He⁺ in a hard sphere with an electric field and a magnetic field

In atomic units and without spin, H = ½(p + A)² − 2/r + z, with A = 0.2(−y, x, 0), in the continuum ball r < 3, with ψ = 0 at its wall. Enclose E, the lowest level with L_z = 0. Levels are counted within that sector.

Bounds are rounded outwards (lower ones and floors down, upper ones up). Gaps come from the printed numbers.

Split off U = z + 0.02(x² + y²), which is at least −3 in the ball. The rest, including 0.2L_z, separates, and local energies bound its first levels:
level | orbital | at least | with U = −3
1 | 1s | −1.998 | −4.998
2 | 2p | −0.223 | −3.223
3 | 2s | 0.050 | −2.950
4 | 3d | 0.721 | −2.279
5 | 4f | 1.686 | −1.314
6 | 3p | 1.686 | −1.314
7 | 3s | 2.526 | −0.474

Try f = (3 − r)Y(0, 0), where Y(ℓ, m) are normalized spherical harmonics with Condon–Shortley signs.
  zY(0, 0) = r[(√3/3)Y(1, 0)], and ⟨r⟩ = 3/2.
  (x² + y²)Y(0, 0) = r²[(2/3)Y(0, 0) − (2√5/15)Y(2, 0)], and ⟨r²⟩ = 18/7.
With ⟨½p²⟩ = 5/9 and ⟨1/r⟩ = 5/6, E ≤ 5/9 − 5/3 + 6/175 ≤ −1.076, and the variance is 2.252. Temple's bound E ≥ ⟨H⟩ − variance/(ρ − ⟨H⟩) needs a floor ρ under level 2 but above ⟨H⟩, and −3.223 is too low.

To raise it, replace U by sU − 3(1 − s), so that every level rises with s. A floor ρ for one level then stays valid at larger s. There, each negative root of (H − ρ)v = μ(H − ρ)²v in a basis gives a floor ρ + 1/μ for one of the levels below (Lehmann). With 105 polynomials, and each s chosen beforehand from their Ritz values:
s | floor used | new floors, from level 1 | seconds, given the matrices
0.25 | −0.474 for level 7 | −4.253, −2.606, −2.106, −1.549, −0.600, −0.557 | 0.005
0.55 | −0.600 for level 5 | −3.383, −2.011, −1.115, −0.719 | 0.005
0.65 | −0.719 for level 4 | −3.099, −1.826, −0.822 | 0.005
1 | −0.822 for level 3 | −2.143, −1.199 | 0.006
With ρ = −1.199 as the floor for level 2, the single function f still gives nothing. Four orthogonal functions, each normalized, do better:
function | row of H | row of H² | coefficient
(3 − r)Y(0, 0) | −1.077, 0.905, 0.926, 0 | 3.412, −1.350, −0.485, 1.161 | 5
(3 − r)(r − 3/2)Y(0, 0) | 0.905, 0.040, 0.612, 0.791 | −1.350, 5.790, 1.624, 3.277 | −1
r(3 − r)Y(1, 0) | 0.926, 0.612, 0.030, 0.702 | −0.485, 1.624, 2.963, 3.802 | −3
r(3 − r)(r − 15/8)Y(1, 0) | 0, 0.791, 0.702, 2.162 | 1.161, 3.277, 3.802, 14.842 | 1
That mixture has ⟨H⟩ ≈ −63.405/36 ≈ −1.761, ⟨H²⟩ ≈ 152.637/36 ≈ 4.240 and variance 1.14, so −3.8 ≤ E ≤ −1.7.

Lehmann's lower bound is Temple's for the best mixture. Here it and Ritz's upper bound use polynomials in r, x, y and z that vanish at the wall, and Δ ≈ 0.944 is the distance to level 2.
degree | functions | Lehmann from −1.199 | Ritz | gap/Δ | seconds, given the matrices
1 | 1 | no bound | −1.076 | – | 0.004
2 | 3 | −4.3 | −1.7 | 2.8 | 0.004
3 | 6 | −3.03 | −2.03 | 1.1 | 0.004
4 | 10 | −2.40 | −2.12 | 0.30 | 0.004
5 | 15 | −2.185 | −2.140 | 0.048 | 0.004
7 | 28 | −2.14240 | −2.14210 | 3.2e-4 | 0.004
9 | 45 | −2.14210968 | −2.14210871 | 1.0e-6 | 0.005
11 | 66 | −2.1421087253 | −2.1421087236 | 1.8e-9 | 0.007
The first floor, −3.223, is below E itself.

The best function has ⟨z⟩ ≈ −0.386 (f has 0) and ⟨x² + y²⟩ ≈ 0.582 (f has 1.71), and its largest weights are 0.8910 on Y(0, 0), 0.0977 on Y(1, 0), 0.0104 on Y(2, 0), 8.2e-4 on Y(3, 0) and 4.6e-5 on Y(4, 0) (uncertified).

Scaling the applied fields:
factor | steps in s | level 2's floor before | after | lower | upper
0.1 | 1 | −0.523 | −0.288 | −1.99829 | −1.99828
0.3 | 2 | −1.123 | −0.406 | −2.00783 | −2.00782
0.7 | 3 | −2.323 | −0.839 | −2.06025 | −2.06024
1 | 4 | −3.223 | −1.199 | −2.14211 | −2.14210
1.3 | 7 | −4.123 | −1.542 | −2.29263 | −2.29262